Order of two Bloch levels at Γ in a base-centred orthorhombic lattice with space group Cmm2

A particle in the infinite continuum has H = −∇² + V, with

V = −0.6 C₁ + C₂ + 1.5 C₃ + 0.8 C₄
C₁ = cos z
C₂ = sin z
C₃ = cos x cos y
C₄ = cos x cos y cos z

The coordinates are the phases bᵢ·r of the conventional cell's reciprocal basis, so ∇² = ∂x² + 1.5∂y² + 2∂z², with energies in units of ħ²b₁²/2m. Reciprocal vectors G = (h, j, l) have integer entries with h + j even, and |G|² = h² + 1.5j² + 2l².

At Bloch vector k = (0, 0, 0), sector A is odd under (x, y, z) → (x, −y, z) and (−x, y, z). Sector B is even under (−x, y, z), and odd under (x, −y, z). Bound their lowest levels, E_A and E_B, and Δ = E_B − E_A.

Bounds are rounded outwards (lower ones down, upper ones up). Percentages, and bounds on Δ for this V, come from the printed numbers.

Term by term V ≥ −(0.6×1 + 1×1 + 1.5×1 + 0.8×1) = −3.9, and subdividing the cell proves V ≥ v = −3.23.

Sector A has symmetrized waves of kinetic energy 2.5, 4.5, 4.5, …, of which nine are needed.

function | kinetic energy t | mean square
f₁ = sin x sin y | 2.5 | 1/4
f₂ = sin x sin y cos z | 4.5 | 1/8
f₃ = sin x sin y sin z | 4.5 | 1/8
f₄ = sin 2x sin 2y | 10 | 1/4
f₅ = sin x sin y cos 2z | 10.5 | 1/8
f₆ = sin x sin y sin 2z | 10.5 | 1/8
f₇ = sin 2x sin 2y cos z | 12 | 1/8
f₈ = sin 2x sin 2y sin z | 12 | 1/8
f₉ = sin 2x sin 2y sin 2z | 18 | 1/8

C₁f₁ = f₂
C₂f₁ = f₃
C₃f₁ = (1/4) f₄
C₄f₁ = (1/4) f₇
Vf₁ = −0.6 f₂ + f₃ + 0.375 f₄ + 0.2 f₇
C₁f₃ = (1/2) f₆
C₂f₃ = (1/2) f₁ − (1/2) f₅
C₃f₃ = (1/4) f₈
C₄f₃ = (1/8) f₉
Vf₃ = 0.5 f₁ − 0.5 f₅ − 0.3 f₆ + 0.375 f₈ + 0.1 f₉

So f₁ has energy θ = 2.5, and squared couplings (after normalization) w₂ = 0.6²/2 = 0.18, w₃ = 1²/2 = 0.5, w₄ = 0.375² = 0.140625 and w₇ = 0.2²/2 = 0.02. Orthogonal to f₁ and f₃, H ≥ t + v ≥ 4.5 − 3.23 = 1.27. So E = 1.12 is a lower bound if the Schur complement of H − E on f₁ and f₃ is nonnegative. Each other function lowers that by at most the product of its couplings over t + v − E, which leaves 1/4 × [[a, b], [b, c]], with
a = 1.38 − 0.18/0.15 − 0.140625/5.65 − 0.02/7.65 ≥ 0.152
c = 1.69 − 0.17/6.15 − 0.0703125/7.65 − 0.005/13.65 ≥ 1.652
b = 0.5
As a > 0 and ac ≥ b², E_A ≥ 1.12. From above, f₁ + u f₃ has energy (2.5 + u + 2.25 u²)/(1 + 0.5 u²), and u = −0.45 gives E_A ≤ 2.28.

Sector B starts at t = 2.5, 4.5, 4.5, …, of which 13 are needed.

function | t | mean square
g₁ = cos x sin y | 2.5 | 1/4
g₂ = cos x sin y sin z | 4.5 | 1/8
g₃ = cos x sin y cos z | 4.5 | 1/8
g₄ = sin 2y | 6 | 1/2
g₅ = sin 2y sin z | 8 | 1/4
g₆ = sin 2y cos z | 8 | 1/4
g₇ = cos 2x sin 2y | 10 | 1/4
g₈ = cos x sin y sin 2z | 10.5 | 1/8
g₉ = cos x sin y cos 2z | 10.5 | 1/8
g₁₀ = cos 2x sin 2y sin z | 12 | 1/8
g₁₁ = cos 2x sin 2y cos z | 12 | 1/8
g₁₂ = sin 2y sin 2z | 14 | 1/4
g₁₃ = cos 2x sin 2y sin 2z | 18 | 1/8

C₁g₁ = g₃
C₂g₁ = g₂
C₃g₁ = (1/4) g₄ + (1/4) g₇
C₄g₁ = (1/4) g₆ + (1/4) g₁₁
Vg₁ = g₂ − 0.6 g₃ + 0.375 g₄ + 0.2 g₆ + 0.375 g₇ + 0.2 g₁₁
C₁g₂ = (1/2) g₈
C₂g₂ = (1/2) g₁ − (1/2) g₉
C₃g₂ = (1/4) g₅ + (1/4) g₁₀
C₄g₂ = (1/8) g₁₂ + (1/8) g₁₃
Vg₂ = 0.5 g₁ + 0.375 g₅ − 0.3 g₈ − 0.5 g₉ + 0.375 g₁₀ + 0.1 g₁₂ + 0.1 g₁₃

Here θ = 2.5, and w₂ = 1²/2 = 0.5, w₃ = 0.6²/2 = 0.18, w₄ = 0.375²×2 = 0.28125, w₆ = 0.2² = 0.04, w₇ = 0.375² = 0.140625 and w₁₁ = 0.2²/2 = 0.02. Keeping g₁ and g₂, with E = 1.09 below 4.5 − 3.23:
a = 1.41 − 0.18/0.18 − 0.28125/1.68 − 0.04/3.68 − 0.140625/5.68 − 0.02/7.68 ≥ 0.204
c = 1.705 − 0.140625/3.68 − 0.17/6.18 − 0.0703125/7.68 − 0.01/9.68 − 0.005/13.68 ≥ 1.628
b = 0.5
As a > 0 and ac ≥ b², E_B ≥ 1.09. From above, g₁ + u g₂ has energy (2.5 + u + 2.25 u²)/(1 + 0.5 u²), and u = −0.45 gives E_B ≤ 2.28.

So far −1.19 ≤ Δ ≤ 1.16, which leaves the order open. Now let P project on a sector's n functions of least kinetic energy, listed above or not. Ritz's upper bound ignores the rest. Schur's lower bound keeps the couplings to them, but lowers V to −3.23 among them. Aronszajn's lowers W = V + 3.23 ≥ 0 to WP(PWP)⁻¹PW, and also bounds the second level, which Temple's inequality needs.

sector | n | Ritz (upper) | Schur | Aronszajn | Temple | (upper − best lower)/splitting | time
A | 1 | 2.50 | 0.85 | 1.01 | no bound | 1399% | 4 ms
A | 3 | 2.204 | 2.157 | 2.158 | 2.095 | 43% | 4 ms
A | 7 | 2.181 | 2.169 | 2.170 | 2.148 | 10% | 4 ms
A | 16 | 2.173451 | 2.173388 | 2.173388 | 2.172975 | 0.059% | 5 ms
A | 36 | 2.17339721 | 2.17339638 | 2.17339639 | 2.17338795 | 0.00077% | 7 ms
B | 1 | 2.50 | 0.81 | 1.00 | no bound | 1408% | 4 ms
B | 3 | 2.21 | 1.81 | 1.86 | 1.51 | 329% | 4 ms
B | 7 | 2.082 | 2.060 | 2.061 | 2.019 | 20% | 5 ms
B | 16 | 2.0688 | 2.0663 | 2.0664 | 2.0580 | 2.3% | 5 ms
B | 36 | 2.0668594 | 2.0668541 | 2.0668542 | 2.0668054 | 0.0049% | 7 ms
B | 82 | 2.06685469 | 2.06685468 | 2.06685468 | 2.06685464 | 9.4×10⁻⁶% | 17 ms

Hence −0.10654253 ≤ Δ ≤ −0.10654170, and B is lower. Among all the levels at this k (uncertified), E_A is band 6 and E_B is band 5.

First-order perturbation theory gives Δ = 0, missing the splitting. Second order gives 2.5 − 0.68/2 − 0.140625/7.5 − 0.02/9.5 ≈ 2.139 for A, which is provably too low, by about 32% of |Δ|. For B it gives 2.5 − 0.68/2 − 0.28125/3.5 − 0.04/5.5 − 0.140625/7.5 − 0.02/9.5 ≈ 2.052, which is provably too low, by about 14% of |Δ|.

By Hellmann–Feynman, ⟨C⟩ is a level's slope in that term's amplitude. Every term has mean 0 in f₁ and g₁. The means in the converged states are uncertified, and the last column is proved.

term | mean in state A | in state B | Δ without the term
C₁ | 0.25 | 0.28 | [−0.0867, −0.0866]
C₂ | −0.40 | −0.39 | [−0.111, −0.110]
C₃ | −0.03 | −0.14 | [−0.00704, −0.00703]
C₄ | −0.01 | −0.06 | [−0.0788, −0.0787]